Sturm sequences for a spin 3/2 with anisotropy in a tilted field

A spin 3/2 has H = D(Sᶻ)² + bSᶻ − 2hSˣ. Enclose the two lowest levels E₀ and E₁ for
  (a) D = −2, b = 8, h = 1
  (b) D = −1, b = 8, h = 3
  (c) D = −2, b = 8, h = 3
  (d) D = 3, b = 4, h = 1

Bounds are rounded outwards (lower ones down, upper ones up), and square roots are rounded up. Percentages come from the rounded numbers as printed, and are rounded up.

(a) In the states with Sᶻ = k − 3/2, for k = 0 to 3, H is tridiagonal, and the squared element from k to k + 1 is cₖ = h²(k + 1)(3 − k). The diagonal is d = (−16.5, −4.5, 3.5, 7.5), and c = (3, 4, 3). With √c ≤ (1.8, 2, 1.8), Gershgorin gives E₀ ≥ −18.3. Gaussian elimination writes H − E as a sum of squares, weighted by the pivots q₀ = d₀ − E and qₖ₊₁ = dₖ₊₁ − E − cₖ/qₖ. By Sylvester's law of inertia, as many are negative as there are levels below E. They are exact fractions, shown rounded:
E | pivots (rounded) | levels below E
−16.8 | 0.30, 2.30, 18.56, 24.14 | 0
−16.7 | 0.20, −2.80, 21.63, 24.06 | 1
−4.8 | −11.70, 0.56, 1.11, 9.60 | 1
−4.7 | −11.80, 0.45, −0.61, 17.15 | 2
So −16.8 < E₀ < −16.7 and −4.8 < E₁ < −4.7. E₁ − E₀ is 12 to within 0.9%.

(b) The diagonal is d = (−14.25, −4.25, 3.75, 9.75), and c = (27, 36, 27). With √c ≤ (5.2, 6, 5.2), Gershgorin gives E₀ ≥ −19.45.
E | pivots (rounded) | levels below E
−16.8 | 2.55, 1.96, 2.20, 14.27 | 0
−16.7 | 2.45, 1.43, −4.73, 32.16 | 1
−5.8 | −8.45, 4.75, 1.96, 1.80 | 1
−5.7 | −8.55, 4.61, 1.64, −1.04 | 2
So −16.8 < E₀ < −16.7 and −5.8 < E₁ < −5.7. E₁ − E₀ is 11 to within 1.0%.

(c) The diagonal is d = (−16.5, −4.5, 3.5, 7.5), and c = (27, 36, 27). With √c ≤ (5.2, 6, 5.2), Gershgorin gives E₀ ≥ −21.7.
E | pivots (rounded) | levels below E
−18.7 | 2.20, 1.93, 3.52, 18.53 | 0
−18.6 | 2.10, 1.24, −6.87, 30.03 | 1
−6.4 | −10.10, 4.57, 2.03, 0.59 | 1
−6.3 | −10.20, 4.45, 1.70, −2.04 | 2
So −18.7 < E₀ < −18.6 and −6.4 < E₁ < −6.3. E₁ − E₀ is 12.3 to within 0.9%.

(d) The diagonal is d = (0.75, −1.25, 2.75, 12.75), and c = (3, 4, 3). With √c ≤ (1.8, 2, 1.8), Gershgorin gives E₀ ≥ −5.05.
E | pivots (rounded) | levels below E
−2.9 | 3.65, 0.83, 0.82, 11.99 | 0
−2.8 | 3.55, 0.70, −0.12, 39.68 | 1
1.2 | −0.45, 4.22, 0.60, 6.56 | 1
1.3 | −0.55, 2.90, 0.07, −29.73 | 2
So −2.9 < E₀ < −2.8 and 1.2 < E₁ < 1.3. E₁ − E₀ is 4.1 to within 2.5%.